Certified bond orders and charges of acrylic acid in the Hubbard model

The molecule is C₃H₄O₂, with the SMILES C=CC(=O)O. Its five heavy atoms, numbered in that order, have one π orbital each, and the four bonds are 1–2–3–4 and 3–5. The Hamiltonian is H = −t Σ hᵢⱼ + Σ εᵢnᵢ + U Σ nᵢ↑nᵢ↓, where hᵢⱼ = Σσ (c†ᵢσ cⱼσ + h.c.) hops along a bond. Here t = 1 and U = 1.5, so energies are in units of t. The site energy εᵢ is −1 on oxygen 4, −2.75 on oxygen 5, and 0 elsewhere.

Consider the lowest state of this finite lattice model with six π electrons and total spin S = Sᶻ = 0, or the equal mixture if there are several. We bound its expectation values of 11 local operators X, such as h₁₂, n₅, n₃↑n₃↓ and S₁·S₂. A bond's order is ⟨hᵢⱼ⟩/2.

Bounds are rounded outwards (lower ones down, upper ones up). Ratios and percentages come from the printed numbers.

The Hückel levels are −3.173, −1.639, −1, 0.446 and 1.615, so six free electrons close a shell below a gap of 1.446. Atom by atom, the frontier orbitals are (0.58, 0.58, 0, −0.58, 0) at −1 and (0.67, −0.30, −0.54, 0.37, 0.17) at 0.446. A numerical eigenvector of spin 0 over 100 determinants shows that the lowest singlet has ⟨H⟩ ≤ −8.7351, against −8.5596 for the best determinant found, a correlation energy of 0.1755. So that singlet's ⟨X⟩ lies between the least and greatest values over all moments that obey its ceiling on ⟨H⟩, make ⟨A†B⟩ a positive semidefinite matrix, and have ⟨A†Z⟩ = 0 for Z = Σnᵢ − 6 and the total Sᶻ and S⁺. They are also invariant under spin rotations. A and B run over 1, cᵢσ, nᵢ, nᵢ↑nᵢ↓, cᵢ↑cᵢ↓ and the spins Sᵢ and the families below, together with adjoints, spin-rotated images and i ↔ j.

level | added | moments | ⟨H⟩ ≥ | room under the ceiling | room/correlation energy | seconds for all X
1 | nᵢ↓cᵢ↑ on the 5 atoms | 110 | −8.7794 | 0.0443 | 25% | 1.8
2 | Sᶻᵢcⱼ↑ + S⁻ᵢcⱼ↓ on the 4 bonds | 178 | −8.7474 | 0.0123 | 7.0% | 3.0
3 | Sᶻᵢcₖ↑ + S⁻ᵢcₖ↓ on the 4 pairs i, k two bonds apart; c†c and cc on all 10 pairs (the D, Q and G conditions) | 371 | −8.7366 | 0.0015 | 0.85% | 10
4 | stationarity conditions, ⟨[H, A†B]⟩ = 0, true of any eigenstate, for A and B of the form cᵢ↑ or nᵢ↓cᵢ↑ | 381 | −8.7363 | 0.0012 | 0.68% | 12

Each end of each interval on ⟨X⟩ has its own verified certificate.

X | free electrons | level 1 | level 2 | level 3 | level 4 | trial state
h₁₂ | 1.771 | [1.47, 1.84] | [1.604, 1.787] | [1.6838, 1.7450] | [1.7102, 1.7200] | 1.7171
h₂₃ | 0.902 | [0.60, 1.10] | [0.69, 0.96] | [0.7649, 0.8568] | [0.8039, 0.8168] | 0.8087
h₃₄ | 1.392 | [1.31, 1.69] | [1.427, 1.617] | [1.5014, 1.5666] | [1.5313, 1.5384] | 1.5361
h₃₅ | 0.716 | [0.49, 0.98] | [0.62, 0.88] | [0.7106, 0.7984] | [0.7523, 0.7565] | 0.7553
h₁₂ − h₃₅ | 1.055 | [0.64, 1.22] | [0.80, 1.10] | [0.9102, 1.0109] | [0.9571, 0.9643] | 0.9618
n₃ | 0.648 | [0.67, 0.97] | [0.734, 0.883] | [0.7781, 0.8294] | [0.8020, 0.8050] | 0.8030
n₅ | 1.903 | [1.788, 1.947] | [1.830, 1.916] | [1.8606, 1.8902] | [1.8751, 1.8766] | 1.8758
n₃↑n₃↓ | 0.105 | [0.057, 0.193] | [0.090, 0.156] | [0.1101, 0.1327] | [0.1205, 0.1225] | 0.1216
n₅↑n₅↓ | 0.905 | [0.793, 0.947] | [0.833, 0.917] | [0.8633, 0.8921] | [0.8774, 0.8789] | 0.8781
S₁·S₂ | −0.294 | [−0.58, 0.58] | [−0.459, −0.367] | [−0.4308, −0.3995] | [−0.4174, −0.4136] | −0.4158
S₃·S₅ | −0.048 | [−0.27, 0.27] | [−0.083, −0.033] | [−0.0642, −0.0481] | [−0.0565, −0.0549] | −0.0559

Level 1 proves that bond 1–2 has a higher order than 3–5 and that atom 3 has a positive π charge. Level 2 proves that the interaction lowers ⟨S₁·S₂⟩. Level 3 proves that the interaction raises ⟨n₃↑n₃↓⟩. Subtracting level 4's intervals of h₁₂ and h₃₅ would give [0.9537, 0.9677], 1.94 times as wide as bounding the difference itself. Stationarity narrows the intervals by 84% for h₁₂ up to 95% for h₃₅.

A worse trial state raises the ceiling. At level 3 the interval for h₃₅ then grows like this:

ceiling raised by | room | interval | width/√room
0 | 0.0015 | [0.7106, 0.7984] | 2.3
0.001 | 0.0025 | [0.6975, 0.8112] | 2.3
0.004 | 0.0055 | [0.6694, 0.8385] | 2.3
0.02 | 0.0215 | [0.5845, 0.9193] | 2.3

From the first row to the third, the width goes as the room to the power 0.50, near the ½ expected if the least energy at fixed ⟨X⟩ is quadratic in ⟨X⟩.